Rydberg blockade on a 20-site patch of the kagome lattice, at detuning Δ = 1.5

20 atoms sit on a triangular grid of spacing 1 (dots are empty):
 1   .   .   .   .
   2   .   3   .   4
 5   6   7   8   9
   .  10   .  11   .
12  13  14  15  16
  17   .  18   .  19
20   .   .   .   .
A radius of 2.3 blockades 78 pairs. No such pair may be doubly excited. In units of half the Rabi frequency, H = −Σ σˣᵢ − Δk on the allowed configurations, where k counts excited atoms and Δ = 1.5. Bound the lowest energy E₀.

Bounds, including those on Hψ/ψ, ⟨k⟩ and the cliques' levels, are rounded outwards (lower ones down, upper ones up). Widths come from the printed bounds.

Keeping the blockade only inside the cliques {1,2,5,6}, {3,4,9}, {7,8,10,11,14,15}, {12,13,17,20}, {16,18,19} enlarges the space, which can only lower the energy. Each clique is then a superatom whose drive grows as √size, with lowest level −(1.5 + √(2.25 + 4×6))/2 > −3.312, −(1.5 + √(2.25 + 4×4))/2 > −2.887 and −(1.5 + √(2.25 + 4×3))/2 > −2.638, so E₀ ≥ −3.312 − 2×2.887 − 2×2.638 = −14.362.

Off-diagonal elements are ≤ 0, so E₀ ≥ min Hψ/ψ for any ψ > 0 (Barta). The N(k) configurations with k excitations leave at most F(k) atoms free to be excited. Take ψ = 0.72ᵏ. Then Hψ/ψ (last column) is lowest for an excited set that leaves the most free:
k | N | such a set | its free atoms | F | −k/0.72 − 1.5k − 0.72F ≥
0 | 1 | {} | {1…20} | 20 | −14.4
1 | 20 | {1} | {3,4,7…20} | 16 | −14.41
2 | 112 | {1,20} | {3,4,7…11,14,15,16,18,19} | 12 | −14.42
3 | 222 | {1,4,19} | {7,10,12,13,14,17,20} | 7 | −13.71
4 | 147 | {1,4,7,12} | {16,18,19} | 3 | −13.72
5 | 19 | {1,3,14,19,20} | {} | 0 | −14.45
So this ψ gives E₀ ≥ −14.45. From above, ψ = 0.85ᵏ weights the rows by N×0.7225ᵏ ≈ 1, 14.5, 58.5, 83.7, 40.1, 3.74. The unrounded weights give ⟨k⟩ ≥ 2.787, so E₀ ≤ −(1.5 + 2/0.85)⟨k⟩ ≤ −10.73.

Now let ψ be any function of k. Barta gives E₀ ≥ −13.96 if every ratio r(k) = ψ(k+1)/ψ(k) has F(k)r(k) ≤ 13.96 − 1.5k − k/r(k−1). Rounding each down:
  r(0) = 13.96/20 → 0.698
  r(1) = (13.96 − 1.5 − 1/0.698)/16 → 0.689
  r(2) = (13.96 − 3 − 2/0.689)/12 → 0.671
  r(3) = (13.96 − 4.5 − 3/0.671)/7 → 0.712
  r(4) = (13.96 − 6 − 4/0.712)/3 → 0.78
and finally 13.96 − 7.5 − 5/0.78 ≈ 0.050 ≥ 0. This is a tridiagonal eigenproblem with squared off-diagonals (k+1)F(k) = 20, 32, 36, 28, 15. Rayleigh's upper bound replaces F(k) by its mean (k+1)N(k+1)/N(k), giving 20, 2²×112/20 ≈ 22.4, 3²×222/112 ≈ 17.8, 4²×147/222 ≈ 10.6, 5²×19/147 ≈ 3.23.

Or each excited atom brings its own factor:
atoms | neighbours | factor | true occupation ≈
1, 20 | 1: {2,5,6} | 1.04 | 0.55
4, 19 | 4: {3,8,9,11} | 1.03 | 0.51
2, 17 | 2: {1,3,5,6,7,10} | 0.67 | 0.07
5, 12 | 5: {1,2,6,7,10,12,13} | 0.67 | 0.08
9, 16 | 9: {3,4,7,8,11,15,16} | 0.68 | 0.11
3, 18 | 3: {2,4,6…11} | 0.67 | 0.06
6, 13 | 6: {1,2,3,5,7,8,10,12,13,14} | 0.4 | 0.01
8, 15 | 8: {3,4,6,7,9,10,11,14,15,16} | 0.38 | 0.02
7, 14 | 7: {2,3,5,6,8,9,10,11,13,14,15} | 0.86 | 0.22
11 | 11: {3,4,7,8,9,10,14,15,16,18,19} | 0.2 | 0.002
10 | 10: {2,3,5,6,7,8,11…15,17,18} | 0.59 | 0.08
Of the 521 configurations, none is worse than the first of these three:
  {4,6,15,17} excited, none free: −6 − 1/1.03 − 1/0.4 − 1/0.38 − 1/0.67 ≥ −13.595
  none excited, all free: −2×1.04 − 6×0.67 − 2×1.03 − 2×0.4 − 2×0.86 − 2×0.38 − 2×0.68 − 0.59 − 0.2 ≥ −13.590
  {1,4,7,12,18} excited, none free: −7.5 − 1/1.04 − 1/1.03 − 1/0.86 − 2/0.67 ≥ −13.581
So E₀ ≥ −13.595, against −14.45 with one factor.

Barta's and Rayleigh's bounds, each optimized separately, with parameters counted after symmetry and widths relative to the 4.2093 that driving provably gains below −7.5:
  ψ(k), from the two tridiagonal eigenvalues (5 parameters): [−13.9511, −10.8643], 73%
  a factor per excited atom (11 parameters): [−13.5773, −11.5836], 47%
  × a function of k (15 parameters): [−12.7366, −11.6048], 27%
  × a factor per free atom (24 parameters): [−12.0844, −11.6938], 9.3%
  × pair factors at distance 2 in the blockade graph (65 parameters, 0.4 s): [−11.8468, −11.7040], 3.4%
  eigenvector (all 521 configurations): [−11.7094, −11.7093]

Eigenvectors also give E₀ ≥ −10.9071 at Δ = 1.25 and −12.5763 at 1.75. By concavity in Δ, the ground state's ⟨k⟩ lies between 4(11.7093 − 10.9071) = 3.2088 and 4(12.5763 − 11.7093) = 3.468.